BeC₃²¹⁺ as an irregular cluster: a two-sided bound from Temple's inequality, with the next level bounded by Sturmians

An electron moves around these fixed nuclei, with positions (x, y, z) in bohr:
  1: charge 4 at (0.01, 0, 0.08)
  2: charge 6 at (−0.15, −0.15, −0.01)
  3: charge 6 at (0.28, −0.01, −0.01)
  4: charge 6 at (−0.13, 0.16, −0.01)
E is the ground-state energy. In atomic units, without the constant repulsion between the nuclei, H = −∇²/2 + V, where V is the sum over the nuclei of −(charge)/(distance from the nucleus). Write Δ for ∇².
A variational calculation with many Gaussians gives E ≈ −77.10 (computed). It guides the search, but the proof does not rely on it. The task is to bound E from both sides, without a basis set. Proved bounds are rounded outwards at each step, and the window comes from the printed bounds.

Let E₁ be the next level. On these states (H − E)(H − E₁) ≥ 0, as no level lies between. For a trial state with mean ⟨H⟩ < E₁ and variance σ² = ⟨H²⟩ − ⟨H⟩², that gives
  ⟨H⟩ − σ²/(E₁ − ⟨H⟩) ≤ E ≤ ⟨H⟩ (Temple's inequality).
E₁ may be replaced by a proved lower bound that is still above ⟨H⟩, but not by a variational estimate, which is too high. So first bound E₁ from below.

Let T = (k² − ∇²)/2. By the Birman–Schwinger principle, H has as many levels below −k²/2 as −kT⁻¹V has eigenvalues above k. For one nucleus of charge Z, that operator's eigenvalues are Z/n, and its eigenfunctions are the Sturmians of shell n, which are hydrogen-like orbitals that all have the exponent k. Keep the shells n ≤ N on each nucleus, and raise its other eigenvalues to Z/(N + 1). In the inner product ⟨f|T|g⟩, that gives
  −kT⁻¹V ≤ C + F,
where the number C is the sum of Z/(N + 1) over the nuclei, and F is the sum of Z(1/n − 1/(N + 1)) times the projection on each shell that is kept. F has finite rank, so its eigenvalues are those of a small matrix of the Sturmians' overlaps. These are polynomials times exponentials, such as (1 + kR) exp(−kR) for two 1s Sturmians a distance R apart. If C plus F's second largest eigenvalue on these states is at most k, then E₁ ≥ −k²/2. Here are the smallest such k, rounded up, as shells are added:
  N | size of the matrix | C | k | F's two largest eigenvalues | −k²/2, rounded down
  1 | 4 | 11.000 | 14 | 3.469, 2.987 | −98.0
  2 | 20 | 7.333 | 11.5 | 5.983, 4.166 | −66.2
  3 | 56 | 5.500 | 10.8 | 7.881, 5.240 | −58.4
At k = 10.8, the condition was verified in interval arithmetic, which proves E₁ ≥ −58.4.

Terms that are alike share a coefficient, and are written as sums:
  Σ is over all the nuclei
  Σ_A is over nucleus 1
  Σ_B is over nucleus 2
  Σ_C is over nucleus 3
  Σ_D is over nucleus 4
  Σ_K is over the pair (1, 2), 0.24 apart
  Σ_L is over the pair (1, 4), 0.23 apart
  Σ_M is over the pair (1, 3), 0.28 apart
  Σ_N is over the pair (2, 4), 0.31 apart
  Σ_T is over the triple (1, 2, 4)
Inside a sum, a, b and d are the electron's distances from the first, second and third nucleus. So |∇a| = 1 and Δa = 2/a, and c = ∇a·∇b is the cosine of the angle between the directions to the two nuclei. Also r² = x² + y² + z².

Now take ψ = P, with P a combination of Slater-like functions, so that Hψ = VP − ΔP/2. The variance is the mean square of Hψ/ψ − ⟨H⟩, the deviation of the local energy. The tables of regions show where that is large, but do not steer the search. Each round scans a fixed list of functions, with exponents and constants sized from the variational calculation, skipping any that are nearly combinations of those in use. Of the candidates that do not raise ⟨H⟩ too far, it keeps the one that gives the least σ². The others shown are sampled afterwards, favouring a low σ² or ⟨H⟩ but leaving out near-ties with the one kept. These rounds are only computed, and the last state is then treated rigorously.

Using the computed E, draw an exponent at random near 0.9√(−2E), and round it. Start with equal orbitals on all the nuclei, P = Σ(exp(−12a)).
Then ⟨H⟩ ≈ −69.1 and σ² ≈ 3300. Temple's correction is about 3300/11 ≈ 300.

Round 1. The variance comes from these regions:
  region | probability | share of σ² | mean deviation there
  within 0.1 of nucleus 1 | 12% | 30% | 30
  within 0.1 of nucleus 2 | 9% | 18% | 32
  within 0.1 of nucleus 3 | 8% | 23% | 50
  within 0.1 of nucleus 4 | 9% | 18% | 30
  in between | 60% | 11% | −21
  over 0.3 from every nucleus | 2% | under 0.5% | −20
Some of the candidates have these Laplacians:
  f = Σ_M((a + b) exp(−6a − 6b)), Δf = Σ_M((2/a + 2/b − 48 − 12a/b − 12b/a + 72a + 72b − 24c + 72ac + 72bc) exp(−6a − 6b)).
  f = Σ_N((a − b) exp(−12a)), Δf = Σ_N((2/a − 2/b − 48 + 24b/a + 144a − 144b + 24c) exp(−12a)).
  f = Σ_L(b² exp(−12a)), Δf = Σ_L((6 − 24b²/a + 144b² − 48bc) exp(−12a)).
  f = exp(−12√(0.1 + r²)), Δf = (144r²/(0.1 + r²) + 12r²/((0.1 + r²)√(0.1 + r²)) − 36/√(0.1 + r²)) exp(−12√(0.1 + r²)).
With the coefficients that minimize σ² for each of the 90 candidates, the results include:
  function | its coefficient | ⟨H⟩ | σ²
  Σ_M((a + b) exp(−6a − 6b)) | 47 | −70.23 | 177
  Σ_N((a − b) exp(−12a)) | 1.6 | −69.58 | 2900
  Σ_L(b² exp(−12a)) | 13 | −69.53 | 2980
  exp(−12√(0.1 + r²)) | 71 | −75.99 | 86.5
Keep exp(−12√(0.1 + r²)). Rounded, P = Σ(exp(−12a)) + 70 exp(−12√(0.1 + r²)).
Then ⟨H⟩ ≈ −76.0 and σ² ≈ 87. Temple's correction is about 87/18 ≈ 4.8.

Round 2. The variance comes from these regions:
  region | probability | share of σ² | mean deviation there
  within 0.1 of nucleus 1 | 10% | 5% | within ±0.5
  within 0.1 of nucleus 2 | 5% | 14% | −14
  within 0.1 of nucleus 3 | 2% | 16% | 2
  within 0.1 of nucleus 4 | 5% | 16% | −15
  in between | 73% | 47% | 2
  over 0.3 from every nucleus | 5% | 2% | 5
Some of the candidates have these Laplacians:
  f = Σ_D(exp(−12a)/(0.2 + a)), Δf = Σ_D((−24/(a(0.2 + a)) + 144/(0.2 + a) − 2/(a(0.2 + a)²) + 24/(0.2 + a)² + 2/(0.2 + a)³) exp(−12a)).
  f = Σ_B(a exp(−12a)), Δf = Σ_B((2/a − 48 + 144a) exp(−12a)).
  f = Σ_L(exp(−6a − 6b)), Δf = Σ_L((−12/a − 12/b + 72 + 72c) exp(−6a − 6b)).
  f = Σ_N(exp(−6a − 6b)), Δf = Σ_N((−12/a − 12/b + 72 + 72c) exp(−6a − 6b)).
  f = Σ_N(exp(−6a − 12b)), Δf = Σ_N((−12/a − 24/b + 180 + 144c) exp(−6a − 12b)).
  f = Σ_A(exp(−20a)), Δf = Σ_A((400 − 40/a) exp(−20a)).
With the coefficients that minimize σ² for each of the 89 candidates, the results include:
  function | its coefficient | ⟨H⟩ | σ²
  Σ_D(exp(−12a)/(0.2 + a)) | no gain (meaning under about 1%)
  Σ_B(a exp(−12a)) | 1.1 | −76.06 | 85.2
  Σ_L(exp(−6a − 6b)) | 2.2 | −76.21 | 71.8
  Σ_N(exp(−6a − 6b)) | 5.6 | −76.75 | 45.1
  Σ_N(exp(−6a − 12b)) | 2.5 | −76.20 | 74.9
  Σ_A(exp(−20a)) | −0.088 | −76.04 | 84.6
Keep Σ_N(exp(−6a − 6b)). Rounded, P = Σ(exp(−12a)) + 70 exp(−12√(0.1 + r²)) + 6 Σ_N(exp(−6a − 6b)).
Then ⟨H⟩ ≈ −76.7 and σ² ≈ 46. Temple's correction is about 46/18 ≈ 2.6.

Round 3. The variance comes from these regions:
  region | probability | share of σ² | mean deviation there
  within 0.1 of nucleus 1 | 9% | 13% | −7
  within 0.1 of nucleus 2 | 6% | 8% | −5
  within 0.1 of nucleus 3 | 2% | 18% | −1
  within 0.1 of nucleus 4 | 6% | 10% | −6
  in between | 73% | 49% | 2
  over 0.3 from every nucleus | 4% | 2% | 3
Some of the candidates have these Laplacians:
  f = Σ_C(a exp(−12a)), Δf = Σ_C((2/a − 48 + 144a) exp(−12a)).
  f = Σ_D(a² exp(−20a)), Δf = Σ_D((6 − 120a + 400a²) exp(−20a)).
  f = Σ_N(ab exp(−10a − 10b)), Δf = Σ_N((2a/b + 2b/a − 20a(2 + c) − 20b(2 + c) + 2c + 200ab(1 + c)) exp(−10a − 10b)).
  f = Σ_N(b exp(−12a)), Δf = Σ_N((2/b − 24b/a + 144b − 24c) exp(−12a)).
With the coefficients that minimize σ² for each of the 88 candidates, the results include:
  function | its coefficient | ⟨H⟩ | σ²
  Σ_C(a exp(−12a)) | 3.1 | −76.72 | 35.3
  Σ_T(exp(−4a − 4b − 4d)) | 4.0 | −76.83 | 35.7
  Σ_L(exp(−6a − 6b)) | 2.3 | −76.81 | 33.8
  Σ_D(a² exp(−20a)) | no gain
  Σ_B(a exp(−12a)) | 1.3 | −76.76 | 43.7
  Σ_N(ab exp(−10a − 10b)) | no gain
  Σ_N(b exp(−12a)) | no gain
Keep Σ_L(exp(−6a − 6b)). Rounded, P = Σ(exp(−12a)) + 70 exp(−12√(0.1 + r²)) + 6 Σ_N(exp(−6a − 6b)) + 2 Σ_L(exp(−6a − 6b)).
Then ⟨H⟩ ≈ −76.8 and σ² ≈ 34. Temple's correction is about 34/18 ≈ 1.9.

Round 4. The variance comes from these regions:
  region | probability | share of σ² | mean deviation there
  within 0.1 of nucleus 1 | 10% | 6% | −2.5
  within 0.1 of nucleus 2 | 6% | 15% | −8
  within 0.1 of nucleus 3 | 1% | 19% | −4
  within 0.1 of nucleus 4 | 7% | 7% | −3
  in between | 72% | 51% | 1.1
  over 0.3 from every nucleus | 4% | 2% | 2.7
Some of the candidates have these Laplacians:
  f = Σ_L((a² − b²) exp(−20a)), Δf = Σ_L((−120a + 40b²/a + 400a² − 400b² + 80bc) exp(−20a)).
  f = Σ_K((a + b) exp(−6a − 6b)), Δf = Σ_K((2/a + 2/b − 48 − 12a/b − 12b/a + 72a + 72b − 24c + 72ac + 72bc) exp(−6a − 6b)).
  f = Σ_M(ab exp(−10a − 10b)), Δf = Σ_M((2a/b + 2b/a − 20a(2 + c) − 20b(2 + c) + 2c + 200ab(1 + c)) exp(−10a − 10b)).
  f = Σ_M((b − a) exp(−12b)), Δf = Σ_M((−2/a + 2/b − 48 + 24a/b − 144a + 144b + 24c) exp(−12b)).
  f = Σ_L((b² − a²) exp(−40b)), Δf = Σ_L((80a²/b − 240b − 1600a² + 160ac + 1600b²) exp(−40b)).
With the coefficients that minimize σ² for each of the 87 candidates, the results include:
  function | its coefficient | ⟨H⟩ | σ²
  Σ_L((a² − b²) exp(−20a)) | no gain
  Σ_K((a + b) exp(−6a − 6b)) | 6.5 | −76.89 | 30.6
  Σ_M(ab exp(−10a − 10b)) | 150 | −76.86 | 25.5
  Σ_M((b − a) exp(−12b)) | 1.0 | −76.84 | 27.5
  Σ_L((b² − a²) exp(−40b)) | 0.59 | −76.82 | 33.5
Keep Σ_M(ab exp(−10a − 10b)). Rounded, P = Σ(exp(−12a)) + 55 exp(−12√(0.1 + r²)) + 5 Σ_N(exp(−6a − 6b)) + 2 Σ_L(exp(−6a − 6b)) + 150 Σ_M(ab exp(−10a − 10b)).
Then ⟨H⟩ ≈ −76.9 and σ² ≈ 26. Temple's correction is about 26/19 ≈ 1.4.

Round 5. The variance comes from these regions:
  region | probability | share of σ² | mean deviation there
  within 0.1 of nucleus 1 | 10% | 7% | −1.8
  within 0.1 of nucleus 2 | 5% | 19% | −7
  within 0.1 of nucleus 3 | 2% | 10% | −3
  within 0.1 of nucleus 4 | 7% | 12% | −1
  in between | 72% | 50% | 0.8
  over 0.3 from every nucleus | 4% | 2% | 1.0
Some of the candidates have these Laplacians:
  f = Σ_K(a² exp(−12b)), Δf = Σ_K((6 − 24a²/b + 144a² − 48ac) exp(−12b)).
  f = Σ_K((a − b)² exp(−6a − 6b)), Δf = Σ_K((4(a − b)/a − 12(a − b)²/a − 4(a − b)/b − 12(a − b)²/b + 4(1 − c) + 72(1 + c)(a − b)²) exp(−6a − 6b)).
  f = Σ_A(exp(−12a)), Δf = Σ_A((144 − 24/a) exp(−12a)).
With the coefficients that minimize σ² for each of the 86 candidates, the results include:
  function | its coefficient | ⟨H⟩ | σ²
  Σ_K((a + b) exp(−6a − 6b)) | 8.0 | −76.98 | 19.5
  Σ_K(a² exp(−12b)) | no gain
  Σ_T(exp(−4a − 4b − 4d)) | 3.5 | −76.91 | 21.5
  Σ_K((a − b)² exp(−6a − 6b)) | no gain
  Σ_A(exp(−12a)) | 0.13 | −76.87 | 24.9
Keep Σ_K((a + b) exp(−6a − 6b)). Rounded, P = Σ(exp(−12a)) + 40 exp(−12√(0.1 + r²)) + 5 Σ_N(exp(−6a − 6b)) + 2 Σ_L(exp(−6a − 6b)) + 190 Σ_M(ab exp(−10a − 10b)) + 8 Σ_K((a + b) exp(−6a − 6b)).
Then ⟨H⟩ ≈ −77.0 and σ² ≈ 20. Temple's correction is about 20/19 ≈ 1.1.

Round 6. The variance comes from these regions:
  region | probability | share of σ² | mean deviation there
  within 0.1 of nucleus 1 | 10% | 11% | −1.6
  within 0.1 of nucleus 2 | 6% | 18% | −6
  within 0.1 of nucleus 3 | 1% | 12% | −4
  within 0.1 of nucleus 4 | 7% | 14% | −2
  in between | 72% | 44% | 0.9
  over 0.3 from every nucleus | 4% | 1% | 1.5
Some of the candidates have these Laplacians:
  f = Σ_K(exp(−10a − 10b)), Δf = Σ_K((−20/a − 20/b + 200 + 200c) exp(−10a − 10b)).
  f = Σ_C(exp(−12a)/(0.2 + a)), Δf = Σ_C((−24/(a(0.2 + a)) + 144/(0.2 + a) − 2/(a(0.2 + a)²) + 24/(0.2 + a)² + 2/(0.2 + a)³) exp(−12a)).
  f = Σ_L((b − a) exp(−12b)), Δf = Σ_L((−2/a + 2/b − 48 + 24a/b − 144a + 144b + 24c) exp(−12b)).
  f = Σ_K(exp(−2.4a − 9.6b)), Δf = Σ_K((−4.8/a − 19.2/b + 5.76(17 + 8c)) exp(−2.4a − 9.6b)).
With the coefficients that minimize σ² for each of the 85 candidates, the results include:
  function | its coefficient | ⟨H⟩ | σ²
  Σ_K(exp(−10a − 10b)) | 2.6 | −76.98 | 13.3
  Σ_C(exp(−12a)/(0.2 + a)) | −0.013 | −76.98 | 19.3
  Σ_N(exp(−6a − 12b)) | −2.0 | −77.00 | 16.1
  Σ_L((a² − b²) exp(−20a)) | no gain
  Σ_L((b − a) exp(−12b)) | 0.53 | −76.98 | 18.4
  Σ_D(a² exp(−20a)) | 37 | −77.01 | 17.6
  Σ_K(exp(−2.4a − 9.6b)) | 0.96 | −76.98 | 15.7
Keep Σ_K(exp(−10a − 10b)). Rounded, P = Σ(exp(−12a)) + 40 exp(−12√(0.1 + r²)) + 5.2 Σ_N(exp(−6a − 6b)) + 2.2 Σ_L(exp(−6a − 6b)) + 200 Σ_M(ab exp(−10a − 10b)) + 10 Σ_K((a + b) exp(−6a − 6b)) + 3 Σ_K(exp(−10a − 10b)).
Then ⟨H⟩ ≈ −76.98 and σ² ≈ 14. Temple's correction is about 14/19 ≈ 0.74.

Round 7. The variance comes from these regions:
  region | probability | share of σ² | mean deviation there
  within 0.1 of nucleus 1 | 10% | 12% | 1.4
  within 0.1 of nucleus 2 | 7% | 10% | −2.5
  within 0.1 of nucleus 3 | 1% | 18% | −6
  within 0.1 of nucleus 4 | 6% | 18% | −4
  in between | 72% | 40% | 0.4
  over 0.3 from every nucleus | 4% | 2% | 1.4
Some of the candidates have these Laplacians:
  f = Σ_B(a² exp(−20a)), Δf = Σ_B((6 − 120a + 400a²) exp(−20a)).
  f = Σ_L(exp(−12a)/(0.5 + b)), Δf = Σ_L((−24/(a(0.5 + b)) + 144/(0.5 + b) − 2/(b(0.5 + b)²) + 24c/(0.5 + b)² + 2/(0.5 + b)³) exp(−12a)).
  f = Σ_L((a + b) exp(−6a − 6b)), Δf = Σ_L((2/a + 2/b − 48 − 12a/b − 12b/a + 72a + 72b − 24c + 72ac + 72bc) exp(−6a − 6b)).
  f = Σ_L(exp(−6a − 6b)/(a + b)), Δf = Σ_L((−12/(a(a + b)) − 12/(b(a + b)) + 72(1 + c)/(a + b) − 2/(a(a + b)²) − 2/(b(a + b)²) + 24(1 + c)/(a + b)² + 4(1 + c)/(a + b)³) exp(−6a − 6b)).
With the coefficients that minimize σ² for each of the 84 candidates, the results include:
  function | its coefficient | ⟨H⟩ | σ²
  Σ_L((a² − b²) exp(−20a)) | 1.1 | −76.98 | 13.0
  Σ_B(a² exp(−20a)) | no gain
  Σ_L(exp(−12a)/(0.5 + b)) | −0.19 | −76.99 | 11.9
  Σ_L((a + b) exp(−6a − 6b)) | 6.1 | −77.02 | 10.5
  Σ_L(exp(−6a − 6b)/(a + b)) | −0.29 | −77.01 | 10.9
Keep Σ_L((a + b) exp(−6a − 6b)). Rounded, P = Σ(exp(−12a)) + 25 exp(−12√(0.1 + r²)) + 5 Σ_N(exp(−6a − 6b)) + 2 Σ_L(exp(−6a − 6b)) + 230 Σ_M(ab exp(−10a − 10b)) + 10 Σ_K((a + b) exp(−6a − 6b)) + 2 Σ_K(exp(−10a − 10b)) + 6 Σ_L((a + b) exp(−6a − 6b)).
Then ⟨H⟩ ≈ −77.02 and σ² ≈ 11. Temple's correction is about 11/19 ≈ 0.58.
One more round still finds a gain, but only seven rounds were planned, so stop here.

For the last state kept, integration with interval arithmetic on boxes, with separate bounds at the nuclei and far away, gives −77.051 ≤ ⟨H⟩ ≤ −76.991 and σ² ≤ 11.0. Temple's correction is at most 11.0/18.5 ≤ 0.595, which proves −77.646 ≤ E ≤ −76.991, a window of 0.66.